Critical couplings of the well (2 + r)/(1 + r)⁵, from Birman–Schwinger traces

In the continuum in three dimensions, H = −∇² − g v(r) (ħ = 1, mass ½), with v(r) = (2 + r)/(1 + r)⁵. Bound states with ℓ = 0 appear at couplings g₁ < g₂ < …. Bound the first two from the sums Tₙ = Σⱼ gⱼ⁻ⁿ, then repeat for v multiplied by 1/(1 + r)² and for v multiplied by r/(1 + r).

Bounds are rounded outwards (lower ones down, upper ones up). Percentages come from the printed numbers.

At zero energy the reduced radial function obeys f″ = −g v f. Starting from f(∞) = 1, it is regular when the Jost function D(g), its value at r = 0, vanishes. With y = 1 + r and f = Σ(−g)ⁿfₙ, f₀ = 1, the step from v fₙ to fₙ₊₁ turns y^(−p) into y^(2−p)/((p − 1)(p − 2)). With D = Σ(−g)ⁿdₙ:

v f₀ = 1/y⁴ + 1/y⁵
f₁ = 1/(6y²) + 1/(12y³)
d₁ = 1/6 + 1/12 = 1/4 = 0.25
v f₁ = 1/(6y⁶) + 1/(4y⁷) + 1/(12y⁸)
f₂ = 1/(120y⁴) + 1/(120y⁵) + 1/(504y⁶)
d₂ = 1/120 + 1/120 + 1/504 = 47/2520 ≈ 0.01865079
v f₂ = 1/(120y⁸) + 1/(60y⁹) + 13/(1260y¹⁰) + 1/(504y¹¹)
f₃ = 1/(5040y⁶) + 1/(3360y⁷) + 13/(90720y⁸) + 1/(45360y⁹)
d₃ = 1/5040 + 1/3360 + 13/90720 + 1/45360 = 1/1512 ≈ 0.0006613757
v f₃ = 1/(5040y¹⁰) + 1/(2016y¹¹) + 1/(2268y¹²) + 1/(6048y¹³) + 1/(45360y¹⁴)
f₄ = 1/(362880y⁸) + 1/(181440y⁹) + 1/(249480y¹⁰) + 1/(798336y¹¹) + 1/(7076160y¹²)
d₄ = 1/362880 + 1/181440 + 1/249480 + 1/798336 + 1/7076160 = 19/1389960 ≈ 0.00001366946
d₅ = 1151/6227020800, d₆ ≈ 1.761919×10⁻⁹

Decimals are shown rounded, and later steps use unrounded values. D is the determinant Π(1 − g/gⱼ) of a positive kernel, so T₁ = d₁, T₂ = d₁T₁ − 2d₂, and so on by Newton's identities:

T₂ = 1/16 − 47/1260 = 127/5040 ≈ 0.02519841
T₃ = 127/20160 − 47/10080 + 1/504 = 73/20160 ≈ 0.003621032
T₄ = 73/80640 − 5969/12700800 + 1/6048 − 19/347490 ≈ 0.0005459536
T₅ ≈ 0.00008312574, T₆ ≈ 0.00001268502

Positivity means Tₙ^(−1/n) < g₁ < Tₙ₋₁/Tₙ. By Bonferroni's inequalities, the first zero of D cut off at order n is a lower bound for odd n and an upper one for even n. A validated node count gives 6.5483953 < g₁ < 6.5483954, and brackets give each printed bound's relative error, from the middle of that interval.

n | Tₙ^(−1/n) | Tₙ₋₁/Tₙ | zero at order n
1 | 4.00 (39%) | none | 4.00 (39%)
2 | 6.29 (3.9%) | 9.93 (52%) | none
3 | 6.512 (0.56%) | 6.96 (6.3%) | 6.29 (3.9%)
4 | 6.5420 (0.098%) | 6.633 (1.3%) | 6.577 (0.44%)
5 | 6.5471 (0.020%) | 6.568 (0.30%) | 6.5466 (0.027%)
6 | 6.54814 (0.0039%) | 6.5531 (0.072%) | 6.548477 (0.0012%)

Four traces also define a 2×2 Ritz problem, (T₁ − gT₂)(T₃ − gT₄) = (T₂ − gT₃)², or g² − 70.11404g + 418.8758 = 0. Its roots G₁ ≈ 6.5944 and G₂ ≈ 63.520 give g₁ ≤ 6.595, 1.8 times closer than T₃/T₄, and g₂ ≤ 63.6. Taking G₂⁻⁴ ≈ 6.14×10⁻⁸ out of T₄ raises that trace's bound from 6.54200 to g₁ ≥ 6.54219, which removes 3.0% of its error. Taking G₁⁻² ≈ 0.022996 out of T₂ gives g₂ ≥ 21.3, which is 20% below the node count's g₂ ≈ 26.465.

For v multiplied by 1/(1 + r)²:
v f₀ = 1/y⁶ + 1/y⁷
f₁ = 1/(20y⁴) + 1/(30y⁵)
d₁ = 1/20 + 1/30 = 1/12 ≈ 0.08333333
v f₁ = 1/(20y¹⁰) + 1/(12y¹¹) + 1/(30y¹²)
f₂ = 1/(1440y⁸) + 1/(1080y⁹) + 1/(3300y¹⁰)
d₂ = 1/1440 + 1/1080 + 1/3300 = 457/237600 ≈ 0.001923401
v f₂ = 1/(1440y¹⁴) + 7/(4320y¹⁵) + 73/(59400y¹⁶) + 1/(3300y¹⁷)
f₃ = 1/(224640y¹²) + 1/(112320y¹³) + 73/(12474000y¹⁴) + 1/(792000y¹⁵)
d₃ = 1/224640 + 1/112320 + 73/12474000 + 1/792000 = 5311/259459200 ≈ 0.00002046950
d₄ ≈ 1.248824×10⁻⁷
T₂ = 1/144 − 457/118800 = 23/7425 ≈ 0.003097643
T₃ = 23/89100 − 457/2851200 + 5311/86486400 = 6887/43243200 ≈ 0.0001592620
T₄ ≈ 0.000013271836 − 5.958009×10⁻⁶ + 1.705792×10⁻⁶ − 4.99530×10⁻⁷ ≈ 8.520089×10⁻⁶
Then g² − 210.8100g + 3577.003 = 0, so 18.509 ≤ g₁ ≤ 18.611 and, from T₂, 68.9 ≤ g₂ ≤ 193.

For v multiplied by r/(1 + r):
v f₀ = 1/y⁴ − 1/y⁶
f₁ = 1/(6y²) − 1/(20y⁴)
d₁ = 1/6 − 1/20 = 7/60 ≈ 0.1166667
v f₁ = 1/(6y⁶) − 13/(60y⁸) + 1/(20y¹⁰)
f₂ = 1/(120y⁴) − 13/(2520y⁶) + 1/(1440y⁸)
d₂ = 1/120 − 13/2520 + 1/1440 = 13/3360 ≈ 0.003869048
v f₂ = 1/(120y⁸) − 17/(1260y¹⁰) + 59/(10080y¹²) − 1/(1440y¹⁴)
f₃ = 1/(5040y⁶) − 17/(90720y⁸) + 59/(1108800y¹⁰) − 1/(224640y¹²)
d₃ = 1/5040 − 17/90720 + 59/1108800 − 1/224640 = 15511/259459200 ≈ 0.00005978204
d₄ ≈ 5.325313×10⁻⁷
T₂ = 49/3600 − 13/1680 = 37/6300 ≈ 0.005873016
T₃ = 37/54000 − 13/28800 + 15511/86486400 = 1861/4504500 ≈ 0.0004131424
T₄ ≈ 0.00004819995 − 0.00002272298 + 6.974571×10⁻⁶ − 2.130125×10⁻⁶ ≈ 0.00003032142
Then g² − 150.3221g + 1854.512 = 0, so 13.4763 ≤ g₁ ≤ 13.561 and, from T₂, 47.9 ≤ g₂ ≤ 136.8.

In these two cases node counts give g₁ ≈ 18.521 and 13.4857, and g₂ ≈ 83.953 and 58.811, so g₂/g₁ goes from 4.04 to 4.53 and 4.36. Bargmann's 1/T₁ now falls short of g₁ by 35% and 36%, and T₂^(−1/2) by 3.0% and 3.2%.